Raising a lower bound for paired electrons, a few operators at a time: one C–N π bond and one N–H σ bond of the methaniminium ion with its N–H6 bond stretched to 1.55 Å

The methaniminium ion (CH₄N⁺, SMILES C=[NH2+]), with its N–H6 bond stretched from 1.02 to 1.55 Å. It lies in the xy plane. Bond lengths in Å: C–N 1.26. We keep 4 electrons in 7 localized RHF/6-31G* orbitals, and freeze the other 12. Filled in the mean field: 1 = σ(N–H6), 2 = πz(C–N). Empty: 3 = σ*(N–H6), 4 = πz*(C–N), 5 = outer pz(N), 6 = outer sp(N), 7 = outer dz²(N). Outer orbitals lie beyond the valence shells.

We keep only the states in which every orbital is empty or holds a pair (seniority zero), so that each orbital is a pseudospin. Let b_p remove the pair from orbital p, and n_p = b_p†b_p. Operators on different orbitals commute, b_p b_p = 0 and b_p b_p† = 1 − n_p. Then H = Σ ε_p n_p + Σ_(p<q) [V_pq n_p n_q + K_pq (b_p†b_q + b_q†b_p)], where ε is the energy of a pair, V the repulsion of two pairs and K the exchange integral. It is defined by these rounded values, in millihartree, and any others are zero.
ε1 = −4251, ε2 = −3838, ε3 = −2924, ε4 = −2738, ε5 = −1680, ε6 = −1288, ε7 = −514
V12 = 1769, V13 = 1882, V14 = 1474, V15 = 1773, V16 = 1974, V17 = 1946, V23 = 1468, V24 = 1686, V25 = 1764, V26 = 1707, V27 = 1990, V34 = 1239, V35 = 1476, V36 = 1651, V37 = 1605, V45 = 1495, V46 = 1459, V47 = 1719, V56 = 1653, V57 = 1908, V67 = 1810
K12 = 32, K13 = 162, K14 = 20, K15 = 17, K16 = 78, K17 = 41, K23 = 11, K24 = 137, K25 = 81, K26 = 15, K27 = 87, K34 = 8, K35 = 10, K36 = 84, K37 = 17, K45 = 60, K46 = 8, K47 = 32, K56 = 40, K57 = 19, K67 = 12

E₀ is the lowest energy of this H for 2 pairs. Leaving out states can only raise the energy, so a lower bound for this H is not one for the whole active space. ⟨H⟩ is linear in the moments, the expectation values of normal-ordered products. As H is real, we can take the state to be real, so that a product and its adjoint have the same moment. Minimizing ⟨H⟩ over all values of the moments that meet a chosen set of necessary conditions is a semidefinite program, and gives a lower bound (the moment or sum-of-squares hierarchy, or bootstrap).

The conditions that we impose are:
- Products of occupations have the moments of some probability distribution over determinants with 2 pairs. Any other moment has the box bounds ±0.5.
- The square O†O has ⟨O†O⟩ ≥ 0 for every real combination O of the operators in a chosen basis, so that their moment matrix ⟨A†B⟩ is positive semidefinite. The basis can hold products of b, b† and n on up to two orbitals. The matrix has a block for each change in the number of pairs: b (with nb), b† (with nb†), b†b (with 1, n and nn), bb and b†b†. A moment enters the program when it first appears in H or in a condition, so a larger basis can bring new unknowns. So we test a candidate on the known part of its matrix, leaving out the operators whose products with it are new moments.

This H is small enough to diagonalize, so we do that first. To make a trial state, we take the main kets of the exact lowest state, and optimize and round their amplitudes. This trial state, which we don't normalize, gives an upper bound. Its kets list the orbitals that hold a pair.
ψ = 500|1 2⟩ − 80|1 4⟩ − 76|2 3⟩ − 16|1 5⟩ + 12|3 4⟩ − 11|2 6⟩ − 11|1 7⟩ − 5|2 7⟩ − 4|2 4⟩ − 2|2 5⟩ + 2|3 5⟩ − 2|1 6⟩ + 2|4 6⟩ + 2|3 7⟩
Its energy is U ≈ −6373.637, and its correlation energy, counted from its first ket, is 54. The orbitals hold 1.95, 1.95, 0.05, 0.05, 0.00, 0.00 and 0.00 electrons. By the gap we mean U minus the lower bound, and by a gain or loss a rise or fall of the lower bound. We also use E₀ to judge our progress and decide when to stop.

We start with an empty basis. The bound is then −7291.

At each step we look for single operators or small groups that would rule out the current minimizer, and shortlist them, mainly by cheap estimates that use ψ. We try each candidate by solving again, and keep the one that raises the bound most per operator. Those that we show or work through are picked afterwards: the winner, and a sample that favours large gains and violations. Choices are made before rounding, and ties or very near ties are broken arbitrarily. Gains, losses and computed bounds follow from the rounded gaps, so a very small gain or loss shows as zero. Moments, matrix entries, weights and other diagnostics are each rounded from unrounded values, so they can disagree in the last digits, or show as zero when small. Numbers are computed in floating point unless they are called proved. Proved bounds are rounded outwards, and the windows between them come from the printed numbers, as do percentages. By the minimizer we mean the optimal moments, taken near their analytic centre if they aren't unique.

In tables, O combines the new operators, and perhaps some already in the basis, so that its square has a negative average at the minimizer.

Steps 1 to 6, showing only what we keep:
step | gap | add | O | ⟨O†O⟩ | in ψ | gain
1 | 917 | b1, b3, b6 | b3 + b6 + 0.6 b1 | −1.8 | 0.18 | 297
2 | 620 | b2, b4, b5 | b4 + b5 + b6 + 0.7 b2 | −4.6 | 0.25 | 387
3 | 232.9 | b7 | b6 + b7 | −1.0 | <0.01 | 206.7
4 | 26.22 | n1b2 | b2 − 0.9 n1b2 + 0.5 b1 | −0.23 | 0.28 | 17.57
5 | 8.65 | n2b1 | b1 + b2 − 0.9 n1b2 − 0.9 n2b1 | −0.26 | 0.071 | 6.77
6 | 1.879 | n3b2 | b3 − 0.7 b2 + 0.7 n1b2 + 0.6 n3b2 + 0.16 n2b1 | −0.0045 | 0.0015 | 0.611

The dual solution is a certificate: it writes ⟨H⟩ as the bound plus nonnegative terms, such as weighted squares. A term's slack is its value in ψ, so the slacks add up to the gap and show where the bound, or ψ, falls short. In a tight certificate, an operator's square can therefore have a large weight only if the operator nearly annihilates ψ. A certificate's split into squares isn't unique, so squares that we quote in different places can come from different splits.

Step 7. The gap is 1.268. We try 23 candidates, and show 8.
Terms with most slack, taking at most one from each block: the square of b3 + 0.32 b2 − 0.27 n1b2 + 0.22 b4 + … with weight 660 has 0.72.
(a) The minimizer has ⟨n3b1†b2⟩ = −0.021 (0.000 in ψ; coefficient 0 in ⟨H⟩), ⟨n1n2⟩ = 0.95, ⟨n1n3⟩ = 0, ⟨n2n3⟩ = 0.022, ⟨n1b2†b3⟩ = −0.01 and ⟨n2b1†b3⟩ = −0.15. For O = b1b3 + b2b3 + 0.2 b1b2,
⟨O†O⟩ = ⟨n1n3⟩ + ⟨n2n3⟩ + 0.04⟨n1n2⟩ + 2⟨n3b1†b2⟩ + 0.4⟨n1b2†b3⟩ + 0.4⟨n2b1†b3⟩ = 0.000 + 0.022 + 0.038 − 0.042 − 0.004 − 0.060 = −0.046, against 0.0022 in ψ.
Adding b1b2, b1b3 and b2b3 gains 0.611.
(b) The minimizer has ⟨n2n6⟩ = 0.00023 (0.00046 in ψ) and ⟨n2b1†b6⟩ = −0.0220. For O = n2b6 + 0.02 n2b1,
⟨O†O⟩ = ⟨n2n6⟩ + 0.0004⟨n1n2⟩ + 0.04⟨n2b1†b6⟩ = 0.00023 + 0.00038 − 0.00088 = −0.00027, against 0.000004 in ψ.
Adding n2b6 would bring in 4 new moments. It gains 0.007.
(c) For O = n3b1 + 0.6 n3b2,
⟨O†O⟩ = ⟨n1n3⟩ + 0.36⟨n2n3⟩ + 1.2⟨n3b1†b2⟩ = 0.0000 + 0.0079 − 0.0252 = −0.0173, against 0.0079 in ψ.
Adding n3b1 would bring in 4 new moments. It gains 0.178.
Gains from other candidates: b1†b2, b3†b2 and n1n3 → 0.594; n2b3 → 0.004; n2b4 → 0.135; b3†, n3b1† and n3b2† → 0.598; n1b3†, n3b1† and n3b2† → 0.605.
We keep b1b2, b1b3 and b2b3. To see why b2b3 and b1b2 go together, note that b2b3|2 3⟩ = b1b2|1 2⟩. These kets have amplitudes −76 and 500 in ψ, so they cancel in b2b3 + 0.15 b1b2. Its square averages to less than 0.00001 in ψ, against 0.022 for b2b3 alone. The new certificate has b1b2 in the square of b2b3 + 0.93 b1b3 + 0.16 b1b2, with weight 30.

Step 8. The gap is 0.657. We try 28 candidates, and show 12.
Slack in each block or other part of the certificate, leaving out any that rounds to zero: determinants 0.12, b 0.54.
Terms with most slack: the square of b2 + 0.94 b7 + 0.9 b4 − 0.81 n3b2 + … with weight 197 has 0.35.
(a) The minimizer has ⟨n3n4⟩ = 0 (0.0005 in ψ), ⟨n2n3⟩ = 0.022 and ⟨n3b2†b4⟩ = −0.0035. For O = b3b4 + 0.2 b2b3,
⟨O†O⟩ = ⟨n3n4⟩ + 0.04⟨n2n3⟩ + 0.4⟨n3b2†b4⟩ = 0.00000 + 0.00088 − 0.00140 = −0.00052, against 0.000039 in ψ.
Adding b3b4 would bring in the new moments ⟨b1†b2†b3b4⟩ and ⟨n3b1†b4⟩. It gains 0.054.
(b) The minimizer has ⟨n2b1†b4⟩ = −0.021 (−0.008 in ψ; coefficient 0 in ⟨H⟩), ⟨n1n2⟩ = 0.95 and ⟨n2n4⟩ = 0. For O = n2b4 + 0.02 n2b1,
⟨O†O⟩ = ⟨n2n4⟩ + 0.0004⟨n1n2⟩ + 0.04⟨n2b1†b4⟩ = 0.00000 + 0.00038 − 0.00084 = −0.00046, against 0.00014 in ψ.
Adding n2b4 would bring in 4 new moments. It gains 0.132.
Gains from other candidates: n1, b1†b2 and b1†b4 → 0.100; b1†b2 and b1†b4 → 0.053; n1b4 → 0.100; n1b5 → 0.002; n1b7 → 0.003; n3b4 → 0.054; n6b2 → 0.038; n4b1† and n2b4† → 0.040; b1b7 → 0.003; b2b4 → 0.132.
We keep n2b4. The new certificate has n2b4 in the square of n2b4 − 0.39 b4 − 0.06 b2 + …, with weight 2125.

Step 9. The gap is 0.525. We try 27 candidates.
As a check, we then solve for each operator not yet in block b, with these gains: n1b3 → 0.000; n1b4 → 0.054; n1b5 → 0.002; n1b6 → 0.000; n1b7 → 0.003; n2b3 → 0.000; n2b5 → 0.008; n2b6 → 0.000; n2b7 → 0.031; n3b1 → 0.000; n3b4 → 0.054; n3b5 → 0.001; n3b6 → 0.000; n3b7 → 0.003; n4b1 → 0.000; n4b2 → 0.000; n4b3 → 0.000; n4b5 → 0.000; n4b6 → 0.000; n4b7 → 0.000; n5b1 → 0.000; n5b2 → 0.000; n5b3 → 0.000; n5b4 → 0.000; n5b6 → 0.000; n5b7 → 0.000; n6b1 → 0.000; n6b2 → 0.024; n6b3 → 0.000; n6b4 → 0.000; n6b5 → 0.000; n6b7 → 0.000; n7b1 → 0.000; n7b2 → 0.000; n7b3 → 0.000; n7b4 → 0.000; n7b5 → 0.000; n7b6 → 0.000.
The best of these is also the best of our candidates. We keep n1b4. Note that n1b4|1 4⟩ = n1b2|1 2⟩. These kets have amplitudes −80 and 500 in ψ, so they cancel in n1b4 + 0.16 n1b2. Its square averages to 0 in ψ, against 0.024 for n1b4 alone. The new certificate has n1b4 in the square of n1b4 − 0.53 b4 + 0.53 n2b4 + 0.15 n1b2 + …, with weight 1755.

Step 10. The gap is 0.471. We try 20 candidates, and show 8.
Terms with most slack: the square of b2 + 0.97 b7 − 0.95 n1b2 − 0.9 n3b2 + … with weight 175 has 0.33.
(a) The minimizer has ⟨n1n2⟩ = 0.95, ⟨n2n7⟩ = 0 and ⟨n2b1†b7⟩ = −0.0101. For O = n2b7 + 0.01 n2b1,
⟨O†O⟩ = ⟨n2n7⟩ + 0.0001⟨n1n2⟩ + 0.02⟨n2b1†b7⟩ = 0.000000 + 0.000095 − 0.000202 = −0.000107, against 0 in ψ.
Adding n2b7 would bring in 4 new moments. It gains 0.031.
(b) For O = b2b7 + 0.01 b1b2,
⟨O†O⟩ = ⟨n2n7⟩ + 0.0001⟨n1n2⟩ + 0.02⟨n2b1†b7⟩ = 0.000000 + 0.000095 − 0.000202 = −0.000107, against 0 in ψ.
Adding b2b7 would bring in the new moments ⟨b1†b3†b2b7⟩ and ⟨n2b3†b7⟩. It gains 0.031.
(c) For A = n2n7 and B = b7†b1,
⟨A†A⟩ = ⟨n2n7⟩ = 0
⟨A†B⟩ = ⟨n2b1†b7⟩ = −0.0101, ⟨B†B⟩ = ⟨n1⟩ − ⟨n1n7⟩ = 0.98
So O = A + 0.01B has ⟨O†O⟩ = −0.00010, against 0.000003 in ψ.
Adding b7†b1 and n2n7 gains 0.030.
Gains from other candidates: b5†b1 and n2n5 → 0.008; n2b6 → 0.000; n3b7 → 0.001; n1b5† and n5b1† → 0.002; b1†b2†, b1†b3† and b1†b4† → 0.061.
We keep n2b7.

Step 11. The gap is 0.440. We try 18 candidates, and show 10.
Slack by part: determinants 0.006, b 0.434.
(a) The minimizer has ⟨n1b2†b3⟩ = −0.004 (0.000 in ψ; coefficient 0 in ⟨H⟩). For A = b1†b2†, B = b1†b3† and C = b1†b4†,
⟨A†A⟩ = 1 − ⟨n1⟩ − ⟨n2⟩ + ⟨n1n2⟩ = 0.0006
⟨A†B⟩ = ⟨b2†b3⟩ − ⟨n1b2†b3⟩ = 0.00069, ⟨B†B⟩ = 1 − ⟨n1⟩ − ⟨n3⟩ + ⟨n1n3⟩ = 0.0008
⟨A†C⟩ = ⟨b2†b4⟩ − ⟨n1b2†b4⟩ = −0.0032, ⟨B†C⟩ = ⟨b3†b4⟩ − ⟨n1b3†b4⟩ = 0.0020, ⟨C†C⟩ = 1 − ⟨n1⟩ − ⟨n4⟩ + ⟨n1n4⟩ = 0.022
So O = A − 0.8B + 0.2C has ⟨O†O⟩ = −0.0010, against 0.00050 in ψ.
Adding b1†b2†, b1†b3† and b1†b4† gains 0.058.
(b) The minimizer has ⟨n2b1†b5⟩ = −0.0059 (−0.0038 in ψ; coefficient 0 in ⟨H⟩), ⟨n1n2⟩ = 0.95 and ⟨n2n5⟩ = 0. For O = b2b5 + 0.006 b1b2,
⟨O†O⟩ = ⟨n2n5⟩ + 0.000036⟨n1n2⟩ + 0.012⟨n2b1†b5⟩ = 0.000000 + 0.000034 − 0.000071 = −0.000037, against 0.0000038 in ψ.
Adding b2b5 would bring in the new moments ⟨b1†b3†b2b5⟩ and ⟨n2b3†b5⟩. It gains 0.009.
(c) For O = n2b5 + 0.006 n2b1,
⟨O†O⟩ = ⟨n2n5⟩ + 0.000036⟨n1n2⟩ + 0.012⟨n2b1†b5⟩ = 0.000000 + 0.000034 − 0.000071 = −0.000037, against 0.0000038 in ψ.
Adding n2b5 would bring in the new moments ⟨n2b3†b5⟩, ⟨n2b5†b6⟩ and ⟨n1n2b4†b5⟩. It gains 0.009.
Gains from other candidates: b5†b1 and n2n5 → 0.008; b7†b4, n7 and n1n7 → 0.001; b7†b4 and n1n7 → 0.001; n1b7 → 0.001; n3b5 → 0.001; n3b7 → 0.001; n6b2 → 0.017.
We keep b1†b2†, b1†b3† and b1†b4†. The new certificate has b1†b4† in the square of b1†b3† − 0.96 b1†b2† − 0.2 b1†b4†, with weight 75.

Step 12. The gap is 0.382. We try 21 candidates, and show 8.
(a) The minimizer has ⟨n2n6⟩ = 0.00012 (0.00046 in ψ), ⟨n1n2⟩ = 0.95 and ⟨n2b1†b6⟩ = −0.023. For O = n2b6 + 0.02 n2b1,
⟨O†O⟩ = ⟨n2n6⟩ + 0.0004⟨n1n2⟩ + 0.04⟨n2b1†b6⟩ = 0.00012 + 0.00038 − 0.00092 = −0.00042, against 0.000004 in ψ.
Adding n2b6 would bring in the new moments ⟨n2b3†b6⟩, ⟨n2b5†b6⟩ and ⟨n1n2b4†b6⟩. It gains 0.069.
(b) The minimizer has ⟨n2b1†b5⟩ = −0.0059 (−0.0038 in ψ; coefficient 0 in ⟨H⟩) and ⟨n2n5⟩ = 0. For O = n2b5 + 0.006 n2b1,
⟨O†O⟩ = ⟨n2n5⟩ + 0.000036⟨n1n2⟩ + 0.012⟨n2b1†b5⟩ = 0.000000 + 0.000034 − 0.000071 = −0.000037, against 0.0000038 in ψ.
Adding n2b5 would bring in the new moments ⟨n2b3†b5⟩, ⟨n2b5†b6⟩ and ⟨n1n2b4†b5⟩. It gains 0.007.
(c) The minimizer has ⟨n2n6⟩ = 0.00012 (0.00046 in ψ). For A = n2n6 and B = b6†b1,
⟨A†A⟩ = ⟨n2n6⟩ = 0.00012
⟨A†B⟩ = ⟨n2b1†b6⟩ = −0.023, ⟨B†B⟩ = ⟨n1⟩ − ⟨n1n6⟩ = 0.98
So O = A + 0.02B has ⟨O†O⟩ = −0.00041, against 0.000014 in ψ.
Adding b6†b1 and n2n6 gains 0.066.
Gains from other candidates: n1b6 → 0.001; n1b7 → 0.014; n3b5 → 0.000; n7b6 → 0.003; b2b6 → 0.069.
We keep n2b6. Note that n2b6|2 6⟩ = n2b1|1 2⟩. These kets have amplitudes −11 and 500 in ψ, so they cancel in n2b6 + 0.022 n2b1. Its square averages to 0 in ψ, against 0.00046 for n2b6 alone. The new certificate has n2b6 in the square of n2b6 − 0.48 b6 + 0.024 n2b1 + …, with weight 5330.

Step 13. The gap is 0.313. We try 20 candidates, and show 9.
Slack by part: determinants 0.008, b 0.203, bb 0.003, b†b† 0.099.
Terms with most slack: the square of b3 + 0.98 b7 − 0.96 n2b7 + 0.55 b4 + … with weight 570 has 0.12; the square of b1†b2† − 0.89 b1†b3† + 0.17 b1†b4† with weight 161 has 0.10.
(a) The minimizer has ⟨b1†b5⟩ = −0.0061 (−0.0038 in ψ; coefficient 34 in ⟨H⟩, counting every term with this moment), ⟨n1⟩ = 0.98, ⟨n2⟩ = 0.97, ⟨n5⟩ = 0.001057, ⟨n1n5⟩ = 0.001057, ⟨b1†b2⟩ = 0.00, ⟨b2†b5⟩ = −0.0315 and ⟨n1b2†b5⟩ = −0.0307. For O = b5 − 0.5 n1b5 + 0.016 b2 + 0.006 b1,
⟨O†O⟩ = ⟨n5⟩ + 0.25⟨n1n5⟩ + 0.000256⟨n2⟩ + 0.000036⟨n1⟩ − ⟨n1n5⟩ + 0.032⟨b2†b5⟩ + 0.012⟨b1†b5⟩ − 0.016⟨n1b2†b5⟩ + 0.000192⟨b1†b2⟩ = 0.001605 (diagonal) − 0.001647 (cross terms) = −0.000042, against 0.0000075 in ψ.
Adding n1b5 would bring in 7 new moments. It gains 0.002.
(b) The minimizer has ⟨n1n7⟩ = 0.00002 (0.0005 in ψ), ⟨n1n2⟩ = 0.95 and ⟨n1b2†b7⟩ = −0.022. For O = n1b7 + 0.02 n1b2,
⟨O†O⟩ = ⟨n1n7⟩ + 0.0004⟨n1n2⟩ + 0.04⟨n1b2†b7⟩ = 0.00002 + 0.00038 − 0.00088 = −0.00048, against 0.000004 in ψ.
Adding n1b7 would bring in 5 new moments. It gains 0.019.
(c) For O = b1b7 + 0.02 b1b2,
⟨O†O⟩ = ⟨n1n7⟩ + 0.0004⟨n1n2⟩ + 0.04⟨n1b2†b7⟩ = 0.00002 + 0.00038 − 0.00088 = −0.00048, against 0.000004 in ψ.
Adding b1b7 would bring in the new moments ⟨n1b3†b7⟩ and ⟨b1†b7†b2b3⟩. It gains 0.019.
Gains from other candidates: b3†b2, n3 and b3†b7 → 0.019; b7†b4 and n1n7 → 0.019; n3b7 → 0.019; n1b5† and n5b1† → 0.001; n3b2†, n2b7† and n7b2† → 0.017; b1b6 → 0.004.
We keep n1b7. Note that n1b7|1 7⟩ = n1b2|1 2⟩. These kets have amplitudes −11 and 500 in ψ, so they cancel in n1b7 + 0.022 n1b2. Its square averages to 0 in ψ, against 0.00046 for n1b7 alone. The new certificate has n1b7 in the square of n1b7 − 0.5 b7 + 0.49 n2b7 + 0.017 n1b2 + …, with weight 6535.

Step 14. The gap is 0.294. We try 16 candidates, and show 10.
(a) The minimizer has ⟨n3n5⟩ = 0.00039 (0.0000 in ψ), ⟨n2⟩ = 0.97, ⟨n5⟩ = 0.00106, ⟨b2†b5⟩ = −0.0315 and ⟨n3b2†b5⟩ = −0.001. For O = b5 − 0.6 n3b5 + 0.03 b2,
⟨O†O⟩ = ⟨n5⟩ + 0.36⟨n3n5⟩ + 0.0009⟨n2⟩ − 1.2⟨n3n5⟩ + 0.06⟨b2†b5⟩ − 0.036⟨n3b2†b5⟩ = 0.00106 + 0.00014 + 0.00087 − 0.00047 − 0.00189 + 0.00004 = −0.00025, against 0.000028 in ψ.
Adding n3b5 would bring in 11 new moments. It gains 0.066.
(b) The minimizer has ⟨n1b2†b3⟩ = −0.004 (0.000 in ψ; coefficient 0 in ⟨H⟩). For A = b1†b2†, B = b1†b3†, C = b1†b4† and D = b1†b7†,
⟨A†A⟩ = 1 − ⟨n1⟩ − ⟨n2⟩ + ⟨n1n2⟩ = 0.000743
⟨A†B⟩ = ⟨b2†b3⟩ − ⟨n1b2†b3⟩ = 0.000365, ⟨B†B⟩ = 1 − ⟨n1⟩ − ⟨n3⟩ + ⟨n1n3⟩ = 0.00075
⟨A†C⟩ = ⟨b2†b4⟩ − ⟨n1b2†b4⟩ = −0.00256, ⟨B†C⟩ = ⟨b3†b4⟩ − ⟨n1b3†b4⟩ = 0.00156, ⟨C†C⟩ = 1 − ⟨n1⟩ − ⟨n4⟩ + ⟨n1n4⟩ = 0.0226
⟨A†D⟩ = ⟨b2†b7⟩ − ⟨n1b2†b7⟩ = −0.00051, ⟨B†D⟩ = ⟨b3†b7⟩ − ⟨n1b3†b7⟩ = 0.00144, ⟨C†D⟩ = ⟨b4†b7⟩ − ⟨n1b4†b7⟩ = 0.0002, ⟨D†D⟩ = 1 − ⟨n1⟩ − ⟨n7⟩ + ⟨n1n7⟩ = 0.0229
So O = A − 0.9B + 0.2C + 0.1D has ⟨O†O⟩ = −0.00011, against 0.00047 in ψ.
Adding b1†b7† gains 0.021.
Gains from other candidates: b3†b2, n3 and b3†b5 → 0.066; b3†b2 and b3†b5 → 0.051; b5†b2, n5 and n1n5 → 0.046; b5†b2 and n1n5 → 0.044; b5†b4 and n1n5 → 0.045; n1b5 → 0.051; n2b5 → 0.009; b1b5 → 0.051.
We keep n3b5.

Step 15. The gap is 0.228. We try 20 candidates, and show 6.
Terms with most slack: the square of b1†b2† − 0.44 b1†b3† + 0.16 b1†b4† with weight 387 has 0.08; the square of b3 + 0.92 b7 − 0.92 n2b7 + 0.54 b5 + … with weight 605 has 0.07.
add | O | ⟨O†O⟩ | in ψ | gain
b5†b6, n2n5 | n2n5 − 0.2 b5†b6 | −0.000033 | 0.0000014 | 0.009
n2b5 | n2b5 + 0.006 n2b1 | −0.000038 | 0.0000038 | 0.010
b2b5 | b2b5 + 0.006 b1b2 | −0.000038 | 0.0000038 | 0.010
b1†b7† | b1†b2† − 0.5 b1†b3† + 0.17 b1†b4† + 0.06 b1†b7† | −0.000068 | 0.00017 | 0.021
b2†b3† | b1†b2† + 0.15 b2†b3† | −0.000071 | 0.000017 | 0.002
b2†b3†, b2†b4† | b1†b2† + 0.3 b2†b4† + 0.1 b2†b3† | −0.00018 | 0.00020 | 0.004
We keep b1†b7†.

Step 16. The gap is 0.207. We try 18 candidates, and show 8.
(a) The minimizer has ⟨n2b1†b5⟩ = −0.0060 (−0.0038 in ψ; coefficient 0 in ⟨H⟩), ⟨n1n2⟩ = 0.95 and ⟨n2n5⟩ = 0. For O = n2b5 + 0.006 n2b1,
⟨O†O⟩ = ⟨n2n5⟩ + 0.000036⟨n1n2⟩ + 0.012⟨n2b1†b5⟩ = 0.000000 + 0.000034 − 0.000072 = −0.000038, against 0.0000038 in ψ.
Adding n2b5 would bring in the new moments ⟨n2b3†b5⟩, ⟨n1n2b4†b5⟩ and ⟨n1n2b5†b7⟩. It gains 0.010.
(b) The minimizer has ⟨n2b1†b5⟩ = −0.0060 (−0.0038 in ψ; coefficient 0 in ⟨H⟩). For A = n2n5 and B = b5†b1,
⟨A†A⟩ = ⟨n2n5⟩ = 0
⟨A†B⟩ = ⟨n2b1†b5⟩ = −0.0060, ⟨B†B⟩ = ⟨n1⟩ − ⟨n1n5⟩ = 0.98
So O = A + 0.006B has ⟨O†O⟩ = −0.000037, against 0.0000047 in ψ.
Adding b5†b1 and n2n5 gains 0.010.
(c) The minimizer has ⟨b1†b4⟩ = −0.0102 (−0.0076 in ψ; coefficient 40 in ⟨H⟩). For A = b1†b2†, B = b2†b4† and C = b2†b3†,
⟨A†A⟩ = 1 − ⟨n1⟩ − ⟨n2⟩ + ⟨n1n2⟩ = 0.00050
⟨A†B⟩ = ⟨b1†b4⟩ − ⟨n2b1†b4⟩ = −0.00065, ⟨B†B⟩ = 1 − ⟨n2⟩ − ⟨n4⟩ + ⟨n2n4⟩ = 0.0017
⟨A†C⟩ = ⟨b1†b3⟩ − ⟨n2b1†b3⟩ = −0.0040, ⟨B†C⟩ = ⟨b3†b4⟩ − ⟨n2b3†b4⟩ = 0.0007, ⟨C†C⟩ = 1 − ⟨n2⟩ − ⟨n3⟩ + ⟨n2n3⟩ = 0.026
So O = A + 0.3B + 0.1C has ⟨O†O⟩ = −0.00024, against 0.00020 in ψ.
Adding b2†b3† and b2†b4† would bring in 5 new moments. They gain 0.007, and separately they gain 0.003 and 0.000.
Gains from other candidates: n1b3 → 0.003; n1b5 → 0.001; b1b6 → 0.009; b2b5 → 0.010; b2†b3† → 0.003.
We keep n2b5. The new certificate has n2b5 in the square of n2b5 − 0.46 b5 + 0.03 n2b4 + …, with weight 3686.

Step 17. The gap is 0.197. We try 14 candidates, and show 4.
Slack by part: determinants 0.013, b 0.128, b†b† 0.056.
add | O | ⟨O†O⟩ | in ψ | gain
n1b6 | (no short one found with round coefficients and a sizeable violation) | – | – | 0.009
b2†b3† | b1†b2† + 0.15 b2†b3† | −0.000090 | 0.000017 | 0.003
b2†b3†, b2†b4† | b1†b2† + 0.3 b2†b4† + 0.1 b2†b3† | −0.00022 | 0.00020 | 0.007
b2†b3†, b2†b4†, b2†b5† | b1†b2† + 0.5 b2†b4† + 0.1 b2†b3† − 0.1 b2†b5† | −0.00041 | 0.00019 | 0.007
We keep n1b6. The new certificate has n1b6 in the square of n1b6 − 0.41 b6 + 0.35 n2b6 − 0.21 n1b4 + …, with weight 2393.

Step 18. The gap is 0.188. We try 14 candidates, and show 8.
(a) The minimizer has ⟨b1†b4⟩ = −0.0103 (−0.0076 in ψ; coefficient 40 in ⟨H⟩). For A = b1†b2†, B = b2†b4† and C = b2†b3†,
⟨A†A⟩ = 1 − ⟨n1⟩ − ⟨n2⟩ + ⟨n1n2⟩ = 0.00048
⟨A†B⟩ = ⟨b1†b4⟩ − ⟨n2b1†b4⟩ = −0.00073, ⟨B†B⟩ = 1 − ⟨n2⟩ − ⟨n4⟩ + ⟨n2n4⟩ = 0.0017
⟨A†C⟩ = ⟨b1†b3⟩ − ⟨n2b1†b3⟩ = −0.0040, ⟨B†C⟩ = ⟨b3†b4⟩ − ⟨n2b3†b4⟩ = 0.0008, ⟨C†C⟩ = 1 − ⟨n2⟩ − ⟨n3⟩ + ⟨n2n3⟩ = 0.026
So O = A + 0.3B + 0.1C has ⟨O†O⟩ = −0.00030, against 0.00020 in ψ.
Adding b2†b3† and b2†b4† would bring in 5 new moments. They gain 0.009, and separately they gain 0.004 and 0.000.
(b) The minimizer has ⟨n1b2†b3⟩ = −0.004 (0.000 in ψ; coefficient 0 in ⟨H⟩). For A = b1†b2†, B = b1†b3†, C = b1†b4† and D = b1†b6†,
⟨A†A⟩ = 1 − ⟨n1⟩ − ⟨n2⟩ + ⟨n1n2⟩ = 0.00048
⟨A†B⟩ = ⟨b2†b3⟩ − ⟨n1b2†b3⟩ = −0.000027, ⟨B†B⟩ = 1 − ⟨n1⟩ − ⟨n3⟩ + ⟨n1n3⟩ = 0.00071
⟨A†C⟩ = ⟨b2†b4⟩ − ⟨n1b2†b4⟩ = −0.00296, ⟨B†C⟩ = ⟨b3†b4⟩ − ⟨n1b3†b4⟩ = 0.00156, ⟨C†C⟩ = 1 − ⟨n1⟩ − ⟨n4⟩ + ⟨n1n4⟩ = 0.0225
⟨A†D⟩ = ⟨b2†b6⟩ − ⟨n1b2†b6⟩ = −0.00011, ⟨B†D⟩ = ⟨b3†b6⟩ − ⟨n1b3†b6⟩ = 0.00340, ⟨C†D⟩ = ⟨b4†b6⟩ − ⟨n1b4†b6⟩ = 0.0003, ⟨D†D⟩ = 1 − ⟨n1⟩ − ⟨n6⟩ + ⟨n1n6⟩ = 0.0224
So O = A − B + 0.2C + 0.15D has ⟨O†O⟩ = −0.00020, against 0.00026 in ψ.
Adding b1†b6† gains 0.048.
Gains from other candidates: b3†b2, n3 and b3†b6 → 0.000; n3b6 → 0.000; n1b3† and n3b1† → 0.001; b2†b3† → 0.004; b2†b3†, b2†b4† and b2†b5† → 0.010; b2†b3†, b2†b4† and b2†b7† → 0.009.
We keep b1†b6†. The new certificate has b1†b6† in the square of b1†b3† − 0.84 b1†b2† − 0.18 b1†b4† − 0.14 b1†b6† + …, with weight 212, and its cross terms with b1†b6† supply 11 of the coefficient 16 of ⟨b4†b6⟩ in ⟨H⟩.

With 26 operators added, the bound is −6373.777 and the gap is 0.140. We stop here, because little is left to gain in this way.

Gains from completing one block: b†b → 0.081; b → 0.033; b† → 0.080; bb → 0.002; b†b† → 0.014.
Putting every allowed operator into the basis would leave a gap of 0.059.

The sum-of-squares certificate for the conditions that we chose, rounded to rational numbers and verified in exact arithmetic, proves E₀ ≥ −6373.777. These are some of its main squares:
weight | operator | slack
7041 | n2b7 − 0.47 b7 + 0.46 n1b7 + 0.03 n2b6 + … | 0.008
5223 | n1b7 − 0.33 b7 − 0.07 n1b6 + 0.04 b6 + … | 0.004
5099 | n2b6 − 0.48 b6 + 0.22 n1b6 + 0.04 n1b4 + … | 0.002
4400 | n2b5 − 0.48 b5 + 0.03 n2b4 + … | 0.009
2496 | n1b6 − 0.28 b6 − 0.21 n1b4 + 0.18 b4 + … | 0.002
1865 | n2b4 − 0.36 b4 + 0.32 n1b4 − 0.04 b2 + … | 0.011

With the trial state, we have proved −6373.777 ≤ E₀ ≤ −6373.636, a window of 0.141, or 0.26% of ψ's correlation energy. Our earlier diagonalization gave E₀ ≈ −6373.696, so the lower bound is off by 0.081 and the upper by 0.060.